Two-electron density-matrix bounds for MgSiH₃, (3e, 5o)

The model geometry is C3v, with these bond lengths in Å: Mg–Si 2.66; each Si–H 1.50. Angle: H1–Si–H2 106°. H is the Coulomb Hamiltonian of 3 electrons in the 5 natural orbitals of a ²A′ CASSCF/def2-SVP solution, with 13 inner orbitals (10 a′, 3 a″) kept full. This finite model is defined by its integrals in double precision, and its lower bounds say nothing about the continuum.

Orbitals (Cs labels; main atomic weights; outer means beyond the valence shells):
1 (a′): σ(Mg–Si); Si 3p 46%, Mg 3s 31%
2 (a′): σ*(Mg–Si); Mg 3s 58%, Mg 3p 25%
3 (a′): σ*(Mg–Si); Mg 3p 57%, Mg 3s 9%, non-valence 18%
4 (a′), 5 (a″): partly outer

The determinant Φ with occupations |21000⟩ and unpaired spins up lies at −490.0924 hartree. E is H's lowest doublet eigenvalue, in millihartree (mEh) from there, and −E will be called the correlation energy. How closely does each positivity condition bound E, and what does it forbid?

Energy bounds are rounded outwards (lower ones down, upper ones up). The gaps and percentages that follow come from the printed numbers, and are rounded up where marked ≤.

⟨H⟩ is linear in the one- and two-electron density matrices (the moments), so its minimum under conditions that every state obeys is a lower bound, here certified in interval arithmetic. The minimizing moments are called the optimum. With annihilators a, occupations n = a†a and their total N, ⟨B†B⟩ ≥ 0 for any linear combination B of monomials aa (D), a†a† (Q) or a†a (G). With S_z = S = 1/2, the sum rules are ⟨X(N↑ − 2)⟩ = ⟨X(N↓ − 1)⟩ = ⟨XS₊⟩ = 0 for X = 1 or a†a. They fix 1 ↑↑, 2 ↑↓ and 0 ↓↓ electron pairs, and 3, 12 and 6 hole pairs. The 273 distinct moments fill blocks of these sizes.
operators | A′ | A″
D, Q, ΔS_z = 0 | 17 | 8
D, Q, ΔS_z = ±1 | 6 | 4
G, ΔS_z = 0 | 34 | 16
G, ΔS_z = ±1 | 17 | 8

H couples Φ by V = 63 mEh to a function with occupations |01020⟩ that lies Δ = 717 above it, so those two alone reach about Δ/2 − √(V² + Δ²/4) = −5.5. Full CI (24 ²A′ functions) gives a state Ψ with the leading weights |21000⟩ 0.974, |01020⟩ 0.0066, |01002⟩ 0.0066, |01200⟩ 0.0054, |11100⟩ 0.0035, |02100⟩ 0.0019 and occupations 1.953, 1.000, 0.018, 0.014, 0.014. Ψ proves E ≤ −20.5356 and is numerically exact, so a lower bound's gap to that is its own slack. Among cheaper upper bounds, CISD (20 functions) gives −20.5355, with excitations counted by orbital occupations.

In the ladder, Pauli caps each spin orbital at one electron. An eigenvalue is the least value of a condition's mean square over B with coefficients of norm 1, and the last column has those below −10⁻⁵ of the next two conditions, at each optimum.
conditions | E ≥ | gap | gap over −E | seconds | eigenvalues
D | −100.2 | 79.6644 | 388% | 0.04 | Q −0.49, G −0.74
D+Pauli | −100.2 | 79.6644 | 388% | 0.04 | Q −0.49, G −0.74
DQ | −21.940 | 1.4044 | 6.8% | 0.06 | G −0.0075
DG | −20.5357 | 0.0001 | ≤ 0.00049% | 0.1 | –
DQG | −20.5357 | 0.0001 | ≤ 0.00049% | 0.09 | –

The D+Pauli optimum violates Q, for example on orbital 2 [σ*(Mg–Si)]. For B = a†₂↑a†₂↓, B†B = (1−n₂↑)(1−n₂↓) = 1 − n₂↑ − n₂↓ + n₂↑n₂↓ has the mean 0.002 in Ψ, but −0.155 in that optimum. In all, Q closes 98% of the D+Pauli gap. Imposing this inequality alone gives E ≥ −91.6, or 11% of the gain from Q.

The DQ optimum violates G, for example on orbitals 1 [σ(Mg–Si)] and 5 [partly outer]. Take B₁ = a†₅↓a₁↓ and B₂ = a†₁↑a₅↑.
rounded mean of | Ψ | DQ
B₁†B₁ = n₁↓(1−n₅↓) = n₁↓ − n₁↓n₅↓ | 0.9746 | 0.9718
B₂†B₂ = (1−n₁↑)n₅↑ = n₅↑ − n₁↑n₅↑ | 0.0066 | 0.0058
B₁†B₂ = a†₁↓a₅↓a†₁↑a₅↑ = a†₁↑a†₁↓a₅↓a₅↑ | −0.0803 | −0.0909
For B = B₁ + 8B₂, the last column gives ⟨B†B⟩ = 0.9718 + 64×0.0058 − 16×0.0909 = −0.1114, against 0.1122 in Ψ. In all, G closes 99.99% of the DQ gap. Imposing this 2×2 block alone gives E ≥ −21.884, or 4.0% of the gain from G. All of G on these 2 orbitals gives E ≥ −21.704, or 17% of that gain.

The optima's moments, here and above, are uncertified. In this selection, n with no arrow counts both spins.
rounded mean of | Ψ | DQG | DQ
n₁ | 1.953 | 1.953 | 1.950
n₂ | 1.000 | 1.000 | 0.994
n₃ | 0.018 | 0.018 | 0.022
n₄, n₅ | 0.014 | 0.014 | 0.017
a†₄↑a†₄↓a₁↓a₁↑ | −0.080 | −0.080 | −0.091
a†₃↑a†₃↓a₁↓a₁↑ | −0.073 | −0.073 | −0.072
a†₅↑a†₅↓a₄↓a₄↑ | 0.007 | 0.007 | 0.009

So −20.5357 ≤ E ≤ −20.5356.